The bottom of a frustrated band on an infinite decorated chain of four sites per cell

The operator cᵢ† puts a particle on site i. H is the sum of h over all shifts of the site numbers by multiples of 4. Enclose the lowest one-particle energy E₀ for
  (a) h = (−2c₁†c₄ − 2c₂†c₃ + c₂†c₄ + c₂†c₅ − c₃†c₅ − c₃†c₆ + c₄†c₆ + h.c.) + 2c₁†c₁ + 2c₂†c₂ + 2c₃†c₃
  (b) h = (−c₁†c₄ + c₂†c₃ − c₂†c₄ − c₂†c₅ − c₃†c₅ − c₃†c₆ + 2c₄†c₆ + h.c.) + c₁†c₁ + 2c₃†c₃ + c₄†c₄
  (c) h = (−c₁†c₄ + c₂†c₃ + c₂†c₄ + 2c₂†c₅ + 2c₃†c₅ − c₃†c₆ + c₄†c₆ + h.c.) + 2c₁†c₁ + 2c₂†c₂ + 2c₄†c₄
  (d) h = (2c₁†c₄ + 2c₂†c₃ + c₂†c₄ + 2c₂†c₅ + 2c₃†c₅ + 2c₃†c₆ + 2c₄†c₆ + h.c.) − c₁†c₁ + c₂†c₂ + c₄†c₄

Bounds, including intermediate ones, are rounded outwards (lower ones down, upper ones up). Percentages come from the rounded numbers as printed.

(a) For amplitudes that gain a phase z = exp(ik) per cell, H becomes
  [2, z⁻¹, −z⁻¹, −2]
  [z, 2, −2 − z⁻¹, 1 + z⁻¹]
  [−z, −2 − z, 2, 0]
  [−2, 1 + z, 0, 0]
Making every hopping negative can only lower E₀, as replacing ψ by |ψ| shows. The least ratio Hψ/ψ of any positive ψ is then a lower bound (Barta). With all hoppings negative and z = 1, (6, 8, 6, 9) goes to (−20, −26, −18, −28), so E₀ ≥ −10/3 ≥ −3.34.

With the true signs, and x = cos k in [−1, 1], the leading minors of H + 2.7 are
  4.7
  21.09
  −16.8x + 74.923 ≥ 58.123, least at x = 1
  −21.6x² − 78.34x + 106.5521 ≥ 6.6121, least at x = 1
The last is never negative and the others are positive, so by Sylvester's criterion E₀ ≥ −2.7. But det(H + 2.6) = −20.8x² − 73.36x + 89.1936 is −4.9664 at x = 1, so a level lies below −2.6.

Hence −2.7 ≤ E₀ ≤ −2.6, a gap of 2.4% of the upper bound's depth below the spectrum's mean (at 3/2). Numerically (uncertified) E₀ ≈ −2.6447, so the lower bound has 55% of the slack.

(b) Now H(z) is
  [1, −z⁻¹, −z⁻¹, −1]
  [−z, 0, 1 − z⁻¹, −1 + 2z⁻¹]
  [−z, 1 − z, 2, 0]
  [−1, −1 + 2z, 0, 1]
With all hoppings negative and z = 1, (2, 4, 2, 3) goes to (−7, −15, −6, −11), so E₀ ≥ −15/4 = −3.75.

With the true signs, the leading minors of H + 3.1 are
  4.1
  11.71
  6.2x + 50.421 ≥ 44.221, least at x = −1
  32.8x² + 98.86x + 74.9661 ≥ 8.9061, least at x = −1
So E₀ ≥ −3.1. But det(H + 3) = 32x² + 94x + 58 is −4 at x = −1, so a level lies below −3.

Hence −3.1 ≤ E₀ ≤ −3, a gap of 2.5% of the upper bound's depth below the spectrum's mean (at 1). Numerically E₀ ≈ −3.0324, so the lower bound has 68% of the slack.

(c) Now H(z) is
  [2, 2z⁻¹, 2z⁻¹, −1]
  [2z, 2, 1 − z⁻¹, 1 + z⁻¹]
  [2z, 1 − z, 0, 0]
  [−1, 1 + z, 0, 2]
With all hoppings negative and z = 1, (7, 7, 8, 4) goes to (−20, −24, −28, −13), so E₀ ≥ −7/2 = −3.5.

With the true signs, the leading minors of H + 2.2 are
  4.2
  13.64
  0.4x + 12.808 ≥ 12.408, least at x = −1
  −9.6x² − 19.6x + 36.8736 ≥ 7.6736, least at x = 1
So E₀ ≥ −2.2. But det(H + 2.1) = −8.8x² − 18.8x + 26.8041 is −0.7959 at x = 1, so a level lies below −2.1.

Hence −2.2 ≤ E₀ ≤ −2.1, a gap of 2.8% of the upper bound's depth below the spectrum's mean (at 3/2). Numerically E₀ ≈ −2.1101, so the lower bound has 90% of the slack.

(d) Now H(z) is
  [−1, 2z⁻¹, 2z⁻¹, 2]
  [2z, 1, 2 + 2z⁻¹, 1 + 2z⁻¹]
  [2z, 2 + 2z, 0, 0]
  [2, 1 + 2z, 0, 1]
With all hoppings negative and z = 1, (7, 8, 7, 5) goes to (−47, −49, −46, −33), so E₀ ≥ −47/7 ≥ −6.72.

With the true signs, the leading minors of H + 4.7 are
  3.7
  17.09
  −13.6x + 43.923 ≥ 30.323, least at x = 1
  86.4x² − 109.48x + 49.0511 ≥ 14.3697, least at x ≈ 0.634
So E₀ ≥ −4.7. But det(H + 4.6) = 83.2x² − 101.12x + 27.7216 is −2.9984 at x = 0.6, so a level lies below −4.6.

Hence −4.7 ≤ E₀ ≤ −4.6, a gap of 2.1% of the upper bound's depth below the spectrum's mean (at 1/4). Numerically E₀ ≈ −4.6182, so the lower bound has 82% of the slack.